Temple's bound with a proved gap for a 16-site piece of the square lattice in the Hubbard model

The sites, with one orbital each, lie on a square grid:

 1   2   3   4       5   6
 7   8       9  10  11  12
13  14  15  16

The 19 nearest-neighbour bonds are 1–2–3–4, 5–6, 7–8, 9–10–11–12, 13–14–15–16, 1–7, 2–8, 4–9, 5–11, 6–12, 7–13, 8–14 and 9–16. The Hamiltonian is H = −t Σ hᵢⱼ + U Σ nᵢ↑nᵢ↓, where hᵢⱼ = Σσ (c†ᵢσ cⱼσ + h.c.) hops along a bond. Here t = 1 and U = 6, so energies are in units of t.

With three electrons and total spin 1/2, this finite lattice model has 1,360 multiplets, with energies E₀ ≤ E₁ ≤ …. We bound E₀ from both sides, using only products of the Hamiltonian with vectors.

Bounds are rounded outwards: lower ones (including Temple's ρ) down, and upper ones (the mean energies) up. Differences and percentages come from the printed numbers.

Temple's inequality says that a state with mean energy m and variance σ² gives E₀ ≥ m − σ²/(ρ − m), provided that m < ρ ≤ E₁. It follows from ⟨(H − E₀)(H − ρ)⟩ ≥ 0. A Ritz value for E₁ is an upper bound, so it can't serve as ρ. But the repulsion is positive, so no level Eⱼ falls as U grows, and at U = 0 all are known. The one-electron levels are ±2.563, ±2.227, ±1.840, ±1.618, ±0.923, ±0.618, ±0.484 and 0 (twice). Listing their occupations from the lowest up, the free doublets begin:

level | occupations | energy
E₀ | 21 | −7.353
E₁ | 12 | −7.017
E₂ | 201 | −6.966
E₃ | 2001 | −6.744
E₄–E₅ | 111 | −6.630

The free E₁ gives ρ = −7.018, but at U = 6 the best trial state has m = −6.9819339, which is above it. So start from E₃ ≥ −6.745 and raise U in steps, with the start and the steps planned from the numerical low spectrum up to the final U. Eⱼ ≥ x means that at most j levels lie below x, so finding i of them in a window under x leaves at most j − i below the window, there and at all larger U. Residuals verify each value to 10⁻⁴ (<0.01 s in all, without the planning).

U | known | eigenvalues found below that | conclusion
1.85 | E₃ ≥ −6.745 | −6.7506 | E₂ ≥ −6.751
3.4 | E₂ ≥ −6.751 | −6.7569 | E₁ ≥ −6.757

So ρ = −6.757 is valid at U = 6, whereas such a chain from E₂ is estimated to end near −6.97. The trial states are Lanczos vectors grown from the free ground doublet, which has Σ⟨nᵢ↑nᵢ↓⟩ = 2×0.00999 + 2×0.02066 + 2×0.00156 + 2×0.00064 + 2×0.00010 + 0.00005 + 0.03397 + 0.04642 + 0.00167 + 0.00060 + 0.00054 = 0.14915, and so m ≈ −7.353 + 6×0.14915. The tridiagonal matrix begins with −6.46, 3.75, −0.87, −1.99, −1.56 on its diagonal and 2.14, 2.67, 2.72, 2.48 beside it. Lehmann's bound is Temple's for the vector of the same Krylov space that makes it highest. Widths are shares of the 0.524 that m gains in all.

Lanczos steps | m ≥ E₀ | σ² | ρ − m | Temple | width | Lehmann | width
0 | −6.458 | 4.57 | −0.299 | no bound | – | no bound | –
1 | −6.888 | 0.276 | 0.131 | −9.00 | 403% | −8.90 | 384%
2 | −6.938 | 0.0678 | 0.181 | −7.32 | 73% | −7.24 | 58%
3 | −6.957 | 0.0313 | 0.200 | −7.12 | 31% | −7.056 | 19%
4 | −6.965 | 0.0269 | 0.208 | −7.10 | 26% | −7.018 | 10%
6 | −6.9754 | 0.0170 | 0.2184 | −7.054 | 15% | −6.996 | 3.9%
8 | −6.9805 | 0.00392 | 0.2235 | −6.999 | 3.5% | −6.9870 | 1.2%
10 | −6.98154 | 0.000852 | 0.22454 | −6.9854 | 0.74% | −6.9833 | 0.34%
12 | −6.98179 | 0.000290 | 0.22479 | −6.9831 | 0.25% | −6.98231 | 0.099%
15 | −6.981910 | 0.000048 | 0.224910 | −6.98213 | 0.042% | −6.981999 | 0.017%
20 | −6.9819339 | 0.0000056 | 0.2249339 | −6.981959 | 0.0048% | −6.981941 | 0.0014%

Taking E₀ ≈ −6.9819339, after four steps the upper bound is off by 0.017 and Temple's by 0.12. The inequality allows the admixed states to sit at ρ, 0.225 above E₀, while their typical excitation energy σ²/(m − E₀) is 0.0269/0.017 ≈ 1.6. The numerical E₁ ≈ −6.709 in place of ρ would narrow Temple's last bracket by a factor of 1.21. Temple's last bound is −6.981959, and Lehmann's best gives −6.981941 ≤ E₀ ≤ −6.9819339. This doublet is nondegenerate, with the next at least 0.2249339 higher.